Contact forces on a line: energy bounds for AAABC with masses 1 : 1 : 2

Particles on a continuous line, at zero total momentum, have H = Σpᵢ²/2mᵢ − Σgᵢⱼ δ(xᵢ − xⱼ), with ħ = 1, masses m_A = 1, m_B = 1 and m_C = 2, and couplings g_AA = 3, g_AB = 3, g_AC = 1 and g_BC = 1. Like particles are bosons. Bound the bottom E of the spectrum of AAABC, and test its stability.

Bounds given as decimals are rounded outwards (lower ones down, upper ones up), and decimal values of ε down. Percentages come from the printed numbers.

Pairs. If the kinetic energy is shared out as Σaᵢⱼpᵢⱼ², with pᵢⱼ conjugate to xᵢ − xⱼ, each attractive pair contributes at least −g²/4a. With μ the reduced mass, the naive a = 1/(8μ) drops the pairs' overall motion, and Hall and Post's a = (mᵢ + mⱼ)/(2μΣm) does not. Their optimized version also mixes spectators' momenta into each pᵢⱼ (particles are numbered alphabetically). Percentages are gaps to the best upper bound, relative to its size.
The attractive pairs AA, AB, AC and BC get a = (1/4, 1/4, 3/16, 3/16) and E ≥ 3 × (−9) + 3 × (−9) + 3 × (−4/3) − 4/3 = −178/3 (115%), or a = (1/3, 1/3, 3/8, 3/8) and E ≥ 3 × (−27/4) + 3 × (−27/4) + 3 × (−2/3) − 2/3 = −259/6 (56%). With p₁₂ = (p₁ − p₂)/2, p₁₄ = (p₁ − p₄)/2, p₁₅ = (p₁ − p₅)/2 + (1/8)(p₂ + p₃ + p₄) and p₄₅ = (p₄ − p₅)/2 + (1/8)(p₁ + p₂ + p₃), the shares can be a = (0.4744, 0.4744, 0.1814, 0.1814), rounded down, and E ≥ −33.97 (23%).

Orderings. Cut space into the orderings of the particles, and split each contact's g into shares y and y′ for the two orderings that meet there. In one ordering, give the particles numbers u that step up by y from left to right. Completing the squares |∂ᵢΨ + 2mᵢuᵢΨ|², with Σmu shifted to 0, absorbs those shares and leaves the energy ε = −2[Σmu² − (Σmu)²/Σm], so E ≥ min ε. One choice is y = g/2. Another is Barta's, 2mᵢuᵢ = −∂ᵢ ln ψ for ψ = exp(−Σκᵢⱼ|xᵢ − xⱼ|) with κ = μg, and then ε is ψ's local energy. Mirror images are counted together.
Here κ = 3/2 (AA), 3/2 (AB), 2/3 (AC) and 2/3 (BC).
ordering | ε for y = g/2 | 2mu from ψ | its ε
AAABC | −128/3 | −31/6, −13/6, 5/6, 23/6, 8/3 | −151/6
AAACB | −281/12 | −31/6, −13/6, 5/6, 4/3, 31/6 | −179/6
AABAC | −128/3 | −31/6, −13/6, 5/6, 23/6, 8/3 | −151/6
AABCA | −281/12 | −31/6, −13/6, 5/6, 4/3, 31/6 | −179/6
AACAB | −17 | −31/6, −13/6, 0, 13/6, 31/6 | −565/18
AACBA | −17 | −31/6, −13/6, 0, 13/6, 31/6 | −565/18
ABAAC | −128/3 | −31/6, −13/6, 5/6, 23/6, 8/3 | −151/6
ABACA | −281/12 | −31/6, −13/6, 5/6, 4/3, 31/6 | −179/6
ACAAB | −281/12 | −31/6, −4/3, −5/6, 13/6, 31/6 | −179/6
BAAAC | −128/3 | −31/6, −13/6, 5/6, 23/6, 8/3 | −151/6
Halving is limited by AAABC, where u = (0, 3/2, 3, 9/2, 5) and E ≥ −2[163/2 − 19²/6] = −128/3 (55%). Barta's choice is limited by AACAB, and gives E ≥ −565/18 (14%).

Best shares. Maximizing min ε, with y + y′ ≥ g at each contact, is a convex problem, whose solution is rounded here. The last column compares its multipliers with the orderings' probabilities in the best one-term trial state, each rounded so that they add up to 1.
ordering | y | ε | probability
AAABC | 1.5, 1.5, 1.5, −0.856 | −27.69 | 0.115 / 0.127
AAACB | 1.5, 1.5, 0.048, 1.856 | −27.68 | 0.092 / 0.084
AABAC | 1.5, 1.5, 1.5, −0.856 | −27.69 | 0.115 / 0.127
AABCA | 1.5, 1.5, 0.048, 1.856 | −27.68 | 0.092 / 0.084
AACAB | 1.5, 0.952, 0.952, 1.5 | −27.68 | 0.087 / 0.079
AACBA | 1.5, 0.952, 0.952, 1.5 | −27.68 | 0.087 / 0.079
ABAAC | 1.5, 1.5, 1.5, −0.856 | −27.69 | 0.114 / 0.126
ABACA | 1.5, 1.5, 0.048, 1.856 | −27.68 | 0.092 / 0.084
ACAAB | 1.856, 0.048, 1.5, 1.5 | −27.68 | 0.092 / 0.084
BAAAC | 1.5, 1.5, 1.5, −0.856 | −27.69 | 0.114 / 0.126
So E ≥ −27.69, and with six decimals in y, E ≥ −27.679 (0.35%, 0.09 s).

Upper bounds. The state exp(−Σ c × gap between neighbours) is continuous if each rate c depends only on the two groups that the gap separates, and an ordering then has weight Π1/c, as does its mirror image.
Barta's ψ has c = 31/6 (A|AABC), 31/6 (B|AAAC), 8/3 (C|AAAB), 22/3 (AA|ABC), 22/3 (AB|AAC), 13/2 (AC|AAB) and 13/2 (BC|AAA), and the weighted mean of its ε gives E ≤ −27.36. Rates (5.1, 5.1, 3.4, 7.4, 7.4, 6.9, 6.9) give −27.543, and a sum of six such terms gives −27.583 (7.6 s).

Result. The same method bounds the fragments, whose energies are the break-up thresholds. For the whole cluster, −27.679 ≤ E ≤ −27.583. The thresholds obey E(AAAB) ≥ −22.500, E(AABC) ≥ −11.919, E(AAAC) ≥ −11.919 and E(AAA) + E(BC) ≥ −9.334, and the rest are no lower than the last, so AAABC is stable by at least 5.0.